Weighted clusters for the spin-1/2 ring-exchange model on the trellis lattice, J = (0.6, 0.4, 1), K = 0.2

Spins 1/2 sit on the infinite trellis lattice (3³.4²). Its 2D cell has two sites (A1, A2), and A1(1,0) is A1 shifted by (1,0) cells. Each cell's five bonds form three symmetry classes:
class 1, J₁ = 0.6: A1–A1(1,0), A2–A2(1,0) (making chains)
class 2, J₂ = 0.4: A1–A2, A1–A2(1,0) (making chains)
class 3, J₃ = 1: A1–A2(0,1) (making dimers)
H = Σ J Sᵢ·Sⱼ + K Σ R counts each bond once, with K = 0.2 and ħ = 1. Each cell has a term R on the ring A1–A1(1,0)–A2(1,1)–A2(0,1). It is the cyclic permutation of the four spins plus its inverse. Bound the ground-state energy per site, e.

Bounds are rounded outwards (lower ones down, upper ones up). Unless stated otherwise, gaps and percentages come from the printed numbers.

Let c₁, c₂, c₃ be the means of ⟨S·S⟩ over each class and r that of ⟨R⟩ over the rings. Then e = 0.6 c₁ + 0.4 c₂ + 0.5 c₃ + 0.1 r. One bond has S·S = −3/4, 1/4 at total spin 0, 1, with levels −0.45, 0.15 in class 1; −0.3, 0.1 in class 2; −0.75, 0.25 in class 3. R lies between −2 and 2. Term by term, e ≥ −0.45 − 0.3 − (1/2) × 0.75 − (1/2) × 0.4 = −1.3250.

Any state bounds e from above. These repeat a unit along the given cell vectors, perhaps with commuting or disjoint gates on top, so that interval arithmetic can evaluate them on the infinite lattice.
optimized unit | repeated by | e ≤
18 unentangled spins | (4,1) (1,−2) | −0.2833
one 16-site cluster | (3,1) (2,−2) | −0.3826
one 16-site cluster joined by three 4-site gates | (3,1) (2,−2) | −0.3902

For Anderson's cluster bound, spread one cell's total couplings, 1.2 for c₁, 0.8 for c₂, 1 for c₃ and 0.2 for r, over the matching terms in a cluster, to make an operator W. Averaged over its symmetry copies, ⟨W⟩ = 2e in the ground state, so e ≥ λ/2 for its lowest eigenvalue λ. The weights can be tuned, and other terms added with weights that cancel over equivalent places, since neither changes that average. These are six of 50 clusters tried with tuned weights, each the best trade-off of bound and simplicity in its size range, except V, picked as a weaker contrast:
I, a class-3 bond with five of its eight neighbours: A1, A2(0,1), A1(−1,0), A2(−1,1), A1(−1,1), A1(0,1), A2(1,1)
II, a square with five of its ten neighbours: A1, A1(1,0), A2(1,1), A2(0,1), A1(0,1), A2(1,0), A1(−1,1), A2(−1,1), A1(−1,0)
III, a triangle with six of its seven neighbours and two further sites: A1, A2, A2(1,0), A1(1,0), A1(−1,0), A2(−1,0), A2(2,0), A1(0,−1), A1(1,−1), A1(−1,−1), A1(2,−1)
IV, a square with nine of its ten neighbours: A1, A1(1,0), A2(1,1), A2(0,1), A1(0,1), A2(1,0), A1(−1,1), A2(−1,1), A1(−1,0), A2, A1(1,1), A2(2,1), A1(2,0)
V, a triangle with six of its seven neighbours and four further sites: A1, A2, A2(1,0), A1(1,0), A1(−1,0), A2(−1,0), A2(2,0), A1(0,−1), A1(1,−1), A1(−1,−1), A1(2,−1), A2(1,1), A2(−1,1)
VI, a square with its ten neighbours: A1, A1(1,0), A2(1,1), A2(0,1), A1(0,1), A2(1,0), A2, A1(1,1), A1(−1,1), A2(2,0), A1(−1,0), A1(2,0), A2(−1,1), A2(2,1)

The table has certified lower bounds on e, with the number of free weights in brackets. The gap is from a row's best bound to the best trial state's energy, relative to 0.4152, that state's depth below the infinite-temperature energy 0.025.
cluster | sites | bonds by class | equal weights | tuned weights | added pair terms | added four-site terms | gap | seconds
I | 7 | 4+4+2 | −0.5941 | −0.5177 (7) | −0.4861 (12) | −0.4741 (38) | 20% | 0.1
II | 9 | 5+6+3 | −0.5513 | −0.4675 (12) | −0.4660 (26) | not run | 18% | 0.2
III | 11 | 8+6+4 | −0.4956 | −0.4551 (8) | −0.4487 (18) | not run | 14% | 0.4
IV | 13 | 9+10+4 | −0.5152 | −0.4475 (22) | −0.4428 (64) | not run | 13% | 10
V | 13 | 8+6+6 | −0.5273 | −0.4551 (9) | −0.4440 (27) | not run | 13% | 2
VI | 14 | 10+12+4 | −0.5138 | −0.4455 (6) | −0.4412 (13) | not run | 12% | 2
On VI, tuned weights close 55% of the gap from −0.5138 and added pair terms 3.5%.

Number the sites of VI from 1 to 14. Each row's terms share its weight evenly.
for | terms | equal weight | mean in a ground state of that W | tuned weight
c₁ | 1–2, 3–4 | 0.24 | −0.203 | 0.598
c₁ | 1–11, 2–12, 3–14, 4–13 | 0.48 | −0.068 | 0.556
c₁ | 5–8, 5–9, 6–7, 6–10 | 0.48 | −0.487 | 0.046
c₂ | 1–6, 2–6, 3–5, 4–5 | 4/15 | 0.045 | 0.419
c₂ | 1–7, 2–10, 3–8, 4–9 | 4/15 | −0.167 | 0.275
c₂ | 7–11, 8–14, 9–13, 10–12 | 4/15 | −0.104 | 0.106
c₃ | 1–4, 2–3 | 0.5 | −0.321 | 0.795
c₃ | 11–13, 12–14 | 0.5 | −0.652 | 0.205
r | 1–2–3–4 | 1/15 | −1.568 | 0.101
r | 2–12–14–3, 11–1–4–13 | 2/15 | −0.455 | 0.099
Equal weights let c₁ be −0.487 on 5–8 but −0.068 on the equivalent 1–11. Tuning gives these two terms the weights 0.012 and 0.14, and both means become −0.246 in a mixture of the tuned W's lowest states. For total Sᶻ = 0, 1, 2, 3, 4, W's lowest levels are −0.8909, −0.8909, −0.8846, −0.8595, −0.7834, and no other sector goes below the least of them. With these rounded weights, interval Cholesky factorization proves W ≥ −0.8910, so e ≥ −0.4455.

That optimum still tells apart operators that the lattice makes equivalent. Added terms equalize the sets (a) and (b) in turn, each the best of up to four tried, using three of the seven further free weights.
set | added terms | mean just before its turn | weight
(a) | S·S on 1–5, 2–5, 3–6, 4–6 | −0.018 | 0.074
(a) | S·S on 1–9, 2–8, 3–10, 4–7 | −0.011 | 0.035
(a) | S·S on 7–13, 8–12, 9–11, 10–14 | −0.152 | −0.109
(b) | S·S on 5–6 | −0.008 | 0.006
(b) | S·S on 7–9, 8–10 | −0.101 | −0.006
The ten earlier weights are now 0.514, 0.624, 0.062, 0.415, 0.335, 0.05, 0.803, 0.197, 0.091, 0.109. With this rounding, W ≥ −0.8827, so e ≥ −0.4414, a gain of 0.0041. With unrounded weights, the two steps bring 96% and 4% of the gain. The table's −0.4412 comes from a separate certificate, with all 13 free weights tuned to seven decimals.

The best lower bound is the table's entry for VI with added pair terms, whose certificate isn't printed. So −0.4412 ≤ e ≤ −0.3902, which is 0.1069 to 0.1579 below the unentangled state's −0.2833. Diagonalizing 20 sites with periods (5,0) (1,−2) gives an uncertified −0.4215.
uncertified mean | optimum of cluster VI | best trial state | difference × coefficient in e
c₁ | −0.2369 | −0.2668 | −0.0179
c₂ | −0.1091 | −0.0466 | 0.0250
c₃ | −0.3167 | −0.3652 | −0.0243
r | −0.9703 | −0.2895 | 0.0681
The last column adds up to 0.0509, which differs from cluster VI's gap of 0.0510 owing to rounding.

Retuning cluster IV, without added terms, at other values of K gives these bounds, beside its uncertified means:
K | e ≥ | c₁ | c₂ | c₃ | r
−0.4 | −0.7468 | −0.23 | −0.03 | −0.61 | 1.44
−0.2 | −0.6048 | −0.24 | −0.04 | −0.61 | 1.39
0 | −0.4735 | −0.26 | −0.07 | −0.58 | 1.19
0.4 | −0.5827 | −0.18 | −0.10 | −0.25 | −1.52
0.6 | −0.7420 | −0.16 | −0.07 | −0.25 | −1.65
1 | −1.0820 | −0.14 | −0.04 | −0.23 | −1.73
Used as a trial state at another K, the original ground state has energy e + (0.5 r)(K − 0.2), which can't be below that row's bound. Since e ≤ −0.3902, K = 1 gives r ≥ (−1.0820 + 0.3902)/0.4 ≥ −1.730 and K = 0 gives r ≤ (−0.4735 + 0.3902)/(−0.1) ≤ 0.833.